Barta and Temple with polynomials for a linear-plus-quadratic potential in a disc

(a) A particle in the unit disc, with ψ = 0 on the boundary, has H = −∇² + V with V = 30r − 2r² (ħ²/2m = 1). E₀ is its lowest energy with angular momentum ℓ = 1. Enclose E₀.
(b) As in (a), with V = 30r − 8r².
(c) As in (a), with V = 30r − 12r².

Bounds are rounded outwards (lower ones down, upper ones up), the second level without V is rounded down, and energy variances are rounded up. Gaps and percentages come from the rounded numbers as printed.

(a) Writing ψ = re^(iθ)f(r) makes f a radial function in 4 dimensions, with ∇²f = f″ + 3f′/r and weight r³.

If f > 0 inside, Barta's inequality gives E₀ ≥ inf U, where U = Hf/f.

For f = (1 − r)(1 − 3r/5) = 1 − 8r/5 + 3r²/5, Hf = 24/(5r) − 24/5 + 30r − 50r² + 106r³/5 − 6r⁴/5, and
  r(5 − 3r)(U − 439/16) = 24 − 2195r/16 + 3717r²/16 − 100r³ + 6r⁴ = (r − 3/8)²[(1 − r)(179/2 − 6r) + 203/32] + 64(r − 415/1024)² + 167/16384 ≥ 0
so E₀ ≥ 439/16 > 27.43.

Without V the second level of this sector is j² > 49, with j the second zero of the Bessel function of order 1. As
  V = 30r − 2r² = r(30 − 2r) ≥ 0
H's second level is E₁ ≥ 49 = ρ. If E₁ ≥ ρ, then (H − E₀)(H − ρ) ≥ 0, so a state of mean energy η < ρ and variance σ² gives Temple's bounds η − σ²/(ρ − η) ≤ E₀ ≤ η.

For f = 1 − r/2 − 3r²/2 + r³, (H − 30)f = 3/(2r) − 18 + 30r + 28r² − 74r³ + 33r⁴ − 2r⁵. Averaging over the normalized measure, ⟨rⁿ⟩ = 4/(n + 4). Then
  ‖f‖² = ⟨1 − r − 11r²/4 + 7r³/2 + 5r⁴/4 − 3r⁵ + r⁶⟩ = 1 − 4/5 − 11/6 + 2 + 5/8 − 4/3 + 2/5 = 7/120
  (f, (H − 30)f) = ⟨3/(2r) − 75/4 + 147r/4 + 83r²/2 − 151r³ + 58r⁴ + 241r⁵/2 − 245r⁶/2 + 36r⁷ − 2r⁸⟩ = 2 − 75/4 + 147/5 + 83/3 − 604/7 + 29 + 482/9 − 49 + 144/11 − 2/3 = 149/13860
  ‖(H − 30)f‖² = ⟨9/(4r²) − 54/r + 414 − 996r − 330r² + 4443r³ − 4850r⁴ − 2092r⁵ + 7204r⁶ − 4996r⁷ + 1385r⁸ − 132r⁹ + 4r¹⁰⟩ = 9/2 − 72 + 414 − 3984/5 − 220 + 17772/7 − 2425 − 8368/9 + 14408/5 − 19984/11 + 1385/3 − 528/13 + 8/7 = 10891/12870
so η = 30 + (149/13860)/(7/120) = 48808/1617 and σ² = (10891/12870)/(7/120) − (298/1617)² < 14.5. Thus E₀ ≥ 48808/1617 − 14.5/(49 − 48808/1617) > 29.41.

So 29.41 ≤ E₀ ≤ 30.19, a gap of 5.1% of the kinetic energy (15.3). Numerically (uncertified) E₀ ≈ 29.951. On the same scale the lower bounds 27.43 and 29.41 miss it by 16% and 3.5%, and the upper by 1.6%.

(b) For f = (1 − r)(1 − 3r/5) = 1 − 8r/5 + 3r²/5, Hf = 24/(5r) − 24/5 + 30r − 56r² + 154r³/5 − 24r⁴/5, and
  r(5 − 3r)(U − 105/4) = 24 − 525r/4 + 915r²/4 − 130r³ + 24r⁴ = (r − 5/12)²[24(r − 55/24)² + 39/8] + 2(r − 55/72)² + 541/5184 ≥ 0
so E₀ ≥ 105/4 = 26.25.

As
  V = 30r − 8r² = r(30 − 8r) ≥ 0
H's second level is E₁ ≥ 49 = ρ.

For f = 1 − r − r²/2 + r³/2, (H − 28)f = 3/r − 24 + 101r/2 − 24r² − 21r³ + 19r⁴ − 4r⁵. Averaging over the normalized measure, ⟨rⁿ⟩ = 4/(n + 4). Then
  ‖f‖² = ⟨1 − 2r + 2r³ − 3r⁴/4 − r⁵/2 + r⁶/4⟩ = 1 − 8/5 + 8/7 − 3/8 − 2/9 + 1/10 = 23/504
  (f, (H − 28)f) = ⟨3/r − 27 + 73r − 61r² − 137r³/4 + 309r⁴/4 − 49r⁵/2 − 16r⁶ + 23r⁷/2 − 2r⁸⟩ = 4 − 27 + 292/5 − 122/3 − 137/7 + 309/8 − 98/9 − 32/5 + 46/11 − 2/3 = 73/5544
  ‖(H − 28)f‖² = ⟨9/r² − 144/r + 879 − 2568r + 14305r²/4 − 1302r³ − 2481r⁴ + 3119r⁵ − 875r⁶ − 606r⁷ + 529r⁸ − 152r⁹ + 16r¹⁰⟩ = 18 − 192 + 879 − 10272/5 + 14305/6 − 744 − 2481/2 + 12476/9 − 350 − 2424/11 + 529/3 − 608/13 + 32/7 = 11747/45045
so η = 28 + (73/5544)/(23/504) = 7157/253 and σ² = (11747/45045)/(23/504) − (73/253)² < 5.64. Thus E₀ ≥ 7157/253 − 5.64/(49 − 7157/253) > 28.016.

So 28.016 ≤ E₀ ≤ 28.289, a gap of 1.8% of the kinetic energy (15.1). Numerically (uncertified) E₀ ≈ 28.2094. On the same scale the lower bounds 26.250 and 28.016 miss it by 13% and 1.3%, and the upper by 0.53%.

(c) For f = (1 − r)(1 − 3r/5) = 1 − 8r/5 + 3r²/5, Hf = 24/(5r) − 24/5 + 30r − 60r² + 186r³/5 − 36r⁴/5, and
  r(5 − 3r)(U − 77/3) = 24 − 385r/3 + 227r² − 150r³ + 36r⁴ = 36(r² − 25r/12 + 3/4)² + (67/4)(r − 95/201)² + 5/603 ≥ 0
so E₀ ≥ 77/3 > 25.666.

As
  V = 30r − 12r² = r(30 − 12r) ≥ 0
H's second level is E₁ ≥ 49 = ρ.

For f = 1 − 2r/3 − r² + 2r³/3, (H − 27)f = 2/r − 19 + 38r − 5r² − 40r³ + 32r⁴ − 8r⁵. Averaging over the normalized measure, ⟨rⁿ⟩ = 4/(n + 4). Then
  ‖f‖² = ⟨1 − 4r/3 − 14r²/9 + 8r³/3 + r⁴/9 − 4r⁵/3 + 4r⁶/9⟩ = 1 − 16/15 − 28/27 + 32/21 + 1/18 − 16/27 + 8/45 = 23/378
  (f, (H − 27)f) = ⟨2/r − 61/3 + 146r/3 − 10r² − 262r³/3 + 89r⁴ + 22r⁵/3 − 160r⁶/3 + 88r⁷/3 − 16r⁸/3⟩ = 8/3 − 61/3 + 584/15 − 20/3 − 1048/21 + 89/2 + 88/27 − 64/3 + 32/3 − 16/9 = 19/1890
  ‖(H − 27)f‖² = ⟨4/r² − 76/r + 513 − 1464r + 1474r² + 1268r³ − 4263r⁴ + 3136r⁵ + 672r⁶ − 2480r⁷ + 1664r⁸ − 512r⁹ + 64r¹⁰⟩ = 8 − 304/3 + 513 − 5856/5 + 2948/3 + 5072/7 − 4263/2 + 12544/9 + 1344/5 − 9920/11 + 1664/3 − 2048/13 + 128/7 = 34079/90090
so η = 27 + (19/1890)/(23/378) = 3124/115 and σ² = (34079/90090)/(23/378) − (19/115)² < 6.19. Thus E₀ ≥ 3124/115 − 6.19/(49 − 3124/115) > 26.881.

So 26.881 ≤ E₀ ≤ 27.166, a gap of 1.9% of the kinetic energy (14.9). Numerically (uncertified) E₀ ≈ 27.0115. On the same scale the lower bounds 25.666 and 26.881 miss it by 9.0% and 0.88%, and the upper by 1.0%.